An exotic atom with one K⁻ and two μ⁻ around a charge 4

One K⁻ and two μ⁻, with masses rounded to 14/3 and 1, move in the continuum around a fixed point charge, with Coulomb forces alone: H = Σ (pᵢ²/(2mᵢ) − 4/rᵢ) + Σ 1/rᵢⱼ. The μ⁻ are spin-½ fermions. Bound the lowest energy E.

Final and intermediate bounds are rounded outwards (lower ones down, upper ones up). Gaps come from the printed bounds.

1. No repulsion. The 1s orbitals have exponents 56/3 and 4 and energies −112/3 and −8, so E ≥ −112/3 − 2·8 = −160/3 ≥ −53.34.

2. Pair projections. By Cauchy–Schwarz, 1/rᵢⱼ is at least 1/⟨rᵢⱼ⟩ times the projector on both being in 1s. For 1s exponents a and b, ⟨r⟩ = 3/(2a) + 3/(2b) − (3a² + 7ab + 3b²)/(2(a + b)³). With lengths in units of 1/4:
K⁻μ⁻: ⟨r⟩ = 3/(28/3) + 3/2 − (3·(14/3)² + 7·(14/3) + 3·1²)/(2·(17/3)³) ≤ 1.544, and 4/1.544 ≥ 2.590
μ⁻μ⁻: ⟨r⟩ = 35/16 ≤ 2.188, and 4/2.188 ≥ 1.828
Leaving 1s costs at least 28 for K⁻ and 6 for μ⁻. The projectors commute, so it's enough to list the extra energy by how many of each species stay in 1s:
(1, 2): 2·2.590 + 1.828 = 7.008
(1, 1): 6 + 2.590 = 8.59
(0, 2): 28 + 1.828 = 29.828
In all other cases the excitations alone cost more than the first row. The least is at (1, 2), so E ≥ −160/3 + 7.008 = −17372/375 ≥ −46.33.

3. A trial state. The orbital e^(−ar) has ⟨p²⟩ = a² and ⟨1/r⟩ = a, and repels e^(−br) by ab(a² + 3ab + b²)/(a + b)³. Use e^(−18.6r) for K⁻ and e^(−2.8r) for μ⁻, with opposite spins for the two μ⁻.
K⁻: 18.6²/(28/3) − 4·18.6 ≤ −37.33
μ⁻: 2.8²/2 − 4·2.8 = −7.28
K⁻μ⁻: ⟨1/r⟩ = 18.6·2.8·(18.6² + 3·18.6·2.8 + 2.8²)/21.4³ ≤ 2.711
μ⁻μ⁻: ⟨1/r⟩ = 5·2.8/8 = 1.75
E ≤ −37.33 − 2·7.28 + 2·2.711 + 1.75 ≤ −44.71.

Result: −46.33 ≤ E ≤ −44.71. The gap is 18.8% of the trial energy's rise above step 1, 8.63. The trial orbitals correspond to charges of about 3.99 for K⁻ and 2.80 for μ⁻.

Second case. One K⁻ and two μ⁻, with masses rounded to 14/3 and 1, move in the continuum around a fixed point charge, with Coulomb forces alone: H = Σ (pᵢ²/(2mᵢ) − 8/rᵢ) + Σ 1/rᵢⱼ.

1. No repulsion. The 1s orbitals have exponents 112/3 and 8 and energies −448/3 and −32, so E ≥ −448/3 − 2·32 = −640/3 ≥ −213.34.

2. Pair projections. With lengths in units of 1/8:
K⁻μ⁻: ⟨r⟩ = 3/(28/3) + 3/2 − (3·(14/3)² + 7·(14/3) + 3·1²)/(2·(17/3)³) ≤ 1.544, and 8/1.544 ≥ 5.181
μ⁻μ⁻: ⟨r⟩ = 35/16 ≤ 2.188, and 8/2.188 ≥ 3.656
Leaving 1s costs at least 112 for K⁻ and 24 for μ⁻.
(1, 2): 2·5.181 + 3.656 = 14.018
(1, 1): 24 + 5.181 = 29.181
(0, 2): 112 + 3.656 = 115.656
In all other cases the excitations alone cost more than the first row. The least is at (1, 2), so E ≥ −640/3 + 14.018 ≥ −199.32.

3. A trial state. Use e^(−37r) for K⁻ and e^(−7r) for μ⁻, with opposite spins for the two μ⁻.
K⁻: 37²/(28/3) − 8·37 ≤ −149.32
μ⁻: 7²/2 − 8·7 = −31.5
K⁻μ⁻: ⟨1/r⟩ = 37·7·(37² + 3·37·7 + 7²)/44³ ≤ 6.674
μ⁻μ⁻: ⟨1/r⟩ = 5·7/8 = 4.375
E ≤ −149.32 − 2·31.5 + 2·6.674 + 4.375 ≤ −194.59.

Result: −199.32 ≤ E ≤ −194.59. The gap is 25.2% of the trial energy's rise above step 1, 18.75. The trial orbitals correspond to charges of about 7.93 for K⁻ and 7.00 for μ⁻. Each particle outside 1s adds at least 15.1 in step 2, where (1, 1) is the cheapest of all cases, so their mean number in the ground state is at most 4.73/15.1 ≤ 0.32.

Third case. Two K⁻ and one μ⁻, with masses rounded to 14/3 and 1, move in the continuum around a fixed point charge, with Coulomb forces alone: H = Σ (pᵢ²/(2mᵢ) − 4/rᵢ) + Σ 1/rᵢⱼ. The K⁻ are bosons.

1. No repulsion. The 1s orbitals have exponents 56/3 and 4 and energies −112/3 and −8, so E ≥ −2·(112/3) − 8 = −248/3 ≥ −82.67.

2. Pair projections. With lengths in units of 1/4:
K⁻K⁻: ⟨r⟩ = 35/(16·(14/3)) ≤ 0.4688, and 4/0.4688 ≥ 8.532
K⁻μ⁻: ⟨r⟩ = 3/(28/3) + 3/2 − (3·(14/3)² + 7·(14/3) + 3·1²)/(2·(17/3)³) ≤ 1.544, and 4/1.544 ≥ 2.590
Leaving 1s costs at least 28 for K⁻ and 6 for μ⁻.
(2, 1): 8.532 + 2·2.590 = 13.712
(2, 0): 6 + 8.532 = 14.532
(1, 1): 28 + 2.590 = 30.59
In all other cases the excitations alone cost more than the first row. The least is at (2, 1), so E ≥ −248/3 + 13.712 = −25858/375 ≥ −68.96.

3. A trial state. Use e^(−17r) for K⁻ and e^(−2r) for μ⁻.
K⁻: 17²/(28/3) − 4·17 ≤ −37.03
μ⁻: 2²/2 − 4·2 = −6
K⁻K⁻: ⟨1/r⟩ = 5·17/8 = 10.625
K⁻μ⁻: ⟨1/r⟩ = 17·2·(17² + 3·17·2 + 2²)/19³ ≤ 1.959
E ≤ −2·37.03 − 6 + 10.625 + 2·1.959 ≤ −65.51.

Result: −68.96 ≤ E ≤ −65.51. The gap is 20.1% of the trial energy's rise above step 1, 17.16. The trial orbitals correspond to charges of about 3.64 for K⁻ and 2.00 for μ⁻.

Fourth case. Two K⁻ and one μ⁻, with masses rounded to 14/3 and 1, move in the continuum around a fixed point charge, with Coulomb forces alone: H = Σ (pᵢ²/(2mᵢ) − 8/rᵢ) + Σ 1/rᵢⱼ. The K⁻ are bosons.

1. No repulsion. The 1s orbitals have exponents 112/3 and 8 and energies −448/3 and −32, so E ≥ −2·(448/3) − 32 = −992/3 ≥ −330.67.

2. Pair projections. With lengths in units of 1/8:
K⁻K⁻: ⟨r⟩ = 35/(16·(14/3)) ≤ 0.4688, and 8/0.4688 ≥ 17.064
K⁻μ⁻: ⟨r⟩ = 3/(28/3) + 3/2 − (3·(14/3)² + 7·(14/3) + 3·1²)/(2·(17/3)³) ≤ 1.544, and 8/1.544 ≥ 5.181
Leaving 1s costs at least 112 for K⁻ and 24 for μ⁻.
(2, 1): 17.064 + 2·5.181 = 27.426
(2, 0): 24 + 17.064 = 41.064
(1, 1): 112 + 5.181 = 117.181
In all other cases the excitations alone cost more than the first row. The least is at (2, 1), so E ≥ −992/3 + 27.426 ≥ −303.25.

3. A trial state. Use e^(−36r) for K⁻ and e^(−6r) for μ⁻.
K⁻: 36²/(28/3) − 8·36 ≤ −149.14
μ⁻: 6²/2 − 8·6 = −30
K⁻K⁻: ⟨1/r⟩ = 5·36/8 = 22.5
K⁻μ⁻: ⟨1/r⟩ = 36·6·(36² + 3·36·6 + 6²)/42³ ≤ 5.773
E ≤ −2·149.14 − 30 + 22.5 + 2·5.773 ≤ −294.23.

Result: −303.25 ≤ E ≤ −294.23. The gap is 24.8% of the trial energy's rise above step 1, 36.44. The trial orbitals correspond to charges of about 7.71 for K⁻ and 6.00 for μ⁻.